Lower bounds from smaller clusters, for charges (−4, +3, −2, +3) of masses (10, 2, 2, 1)

Four point charges move in continuous three-dimensional space, with H = Σ pᵢ²/2mᵢ + Σᵢ<ⱼ qᵢqⱼ/rᵢⱼ and ħ = 1. Particles 1 to 4 have charges −4, +3, −2, +3 and masses 10, 2, 2, 1. E is the bottom of the spectrum, at zero total momentum. Labels such as 12 name groups of particles. Bound E by splitting H.

Bounds are rounded outwards (lower ones down, upper ones up). Gaps, and percentages of them, come from the printed numbers.

If H is split into pieces, E is at least the sum of their ground energies. An attraction −g/r with kinetic energy νk²/2, where the momentum k is conjugate to the separation, has the ground energy −g²/(2ν). An isolated pair has ν = 1/mᵢ + 1/mⱼ:
attracting pairs | g | ν | energy alone
12 | 12 | 0.6 | −120
14 | 12 | 1.1 | −65.45
23 | 6 | 1 | −18
34 | 6 | 1.5 | −12

Drop the repulsions (13, 24) and divide each particle's kinetic energy equally among its attractions. Rounded down, the pairs get ν₁₂ = 0.3; ν₁₄ = 0.55; ν₂₃ = 0.5; ν₃₄ = 0.75, so E ≥ −½[144/0.3 + 144/0.55 + 36/0.5 + 36/0.75] ≥ −430.91. Better, particle 1 gives all to 12; 2 gives all to 12; 3 gives 0.75 to 23 and 0.25 to 34; 4 gives 0.75 to 14 and 0.25 to 34. Then ν₁₂ = 0.6; ν₁₄ = 0.75; ν₂₃ = ν₃₄ = 0.375, and E ≥ −½[144/0.6 + 144/0.75 + 2 × 36/0.375] = −312.00.

At zero total momentum p₁ can be eliminated, and any combination Σcₙpₙ with cⱼ − cᵢ = 1 (and c₁ = 0) is conjugate to the separation of i and j. A semidefinite program picks
k₁₂ = p₂ + 0.291p₃ + 0.133p₄, ν₁₂ = 0.574
k₁₄ = 0.049p₂ + 0.194p₃ + p₄, ν₁₄ = 0.947
k₂₃ = −0.205p₂ + 0.795p₃ + 0.115p₄, ν₂₃ = 0.534
k₃₄ = −0.034p₂ − 0.534p₃ + 0.466p₄, ν₃₄ = 0.622
To three decimals, Σνk² is 0.599p₂² + 0.599p₃² + 1.099p₄² + 0.201p₂·p₃ + 0.201p₂·p₄ + 0.2p₃·p₄, and twice the kinetic energy is 0.6p₂² + 0.6p₃² + 1.1p₄² + 0.2p₂·p₃ + 0.2p₂·p₄ + 0.2p₃·p₄. Unrounded, the latter minus the former is positive semidefinite. So E ≥ −½[144/0.574 + 144/0.947 + 36/0.534 + 36/0.622] ≥ −264.12.

A triple can also keep part of a repulsion. Each takes a positive part of the kinetic form, which fixes its three ν (rounded here, with their shares of the isolated values; the rest of each is spent in triples that lack that pair). Its energy is at least inf (hφ)/φ for its Hamiltonian h and any φ > 0 (Barta). Here log φ is a polynomial of 255 terms in compactified distances, and Bernstein expansions verify the infimum. With optimized shares:
124: potential −6.96/r₁₂ − 10.32/r₁₄ + 9/r₂₄, with ν₁₂ = 0.3381 (56%), ν₁₄ = 0.7404 (67%), ν₂₄ = 0.8009 (53%). Its pair 14 alone would have −71.92, and the triple is above −75.307.
123: potential −5.04/r₁₂ − 6/r₂₃ + 6.08/r₁₃, with ν₁₂ = 0.2617 (44%), ν₂₃ = 0.4590 (46%), ν₁₃ = 0.0795 (13%). Its pair 12 alone would have −48.53, and the triple is above −48.850.
134: potential −1.68/r₁₄ − 6/r₃₄ + 1.92/r₁₃, with ν₁₄ = 0.3516 (32%), ν₃₄ = 1.2388 (83%), ν₁₃ = 0.3262 (54%). Its pair 34 alone would have −14.53, and the triple is above −14.773.
No attraction goes to 234. So E ≥ −75.307 − 48.850 − 14.773 ≥ −138.93.

From above, 200 correlated Gaussians give E ≤ −135.04, in ball arithmetic. Relative to that energy:
pieces | E ≥ | gap | seconds
pairs, equal shares | −430.91 | 219% | –
pairs, tuned shares | −312.00 | 131% | –
pairs, mixed momenta | −264.12 | 96% | 0.04
triples | −138.93 | 2.9% | 51
Thus −138.93 ≤ E ≤ −135.04, from the row for triples. Triples close 97% of the gap that pairs leave.

The rest is uncertified. The triples' own trial energies add up to −138.06, so up to about 22% of their gap comes from bounding them, and the rest from the splitting. With the repulsions dropped, the best triples would give about −258. In the Gaussian state the repulsion is 22.6 (13) and 34.9 (24), or 45% of the pairs' gap of 129.08. Each triple's mean in that state exceeds its bound. The last column is the loss, relative to |E|, of the best splitting without that triple and its copies.
triple | mean | excess, over all copies | loss without it
124 | −73.487 | 1.820 | 38%
123 | −47.653 | 1.197 | 17%
134 | −13.904 | 0.869 | 5.3%

The relaxations' optimal ⟨1/r⟩, beside the Gaussian state's:
pairs | coupling | pairs' optimum | triples' optimum | Gaussians
12 | −12 | 20.9 | 19 | 19.5
13 | +8 | dropped | 3.4 | 2.82
14 | −12 | 12.7 | 5.4 | 4.46
23 | −6 | 11.2 | 3.9 | 2.86
24 | +9 | dropped | 4.1 | 3.88
34 | −6 | 9.65 | 4.4 | 3.85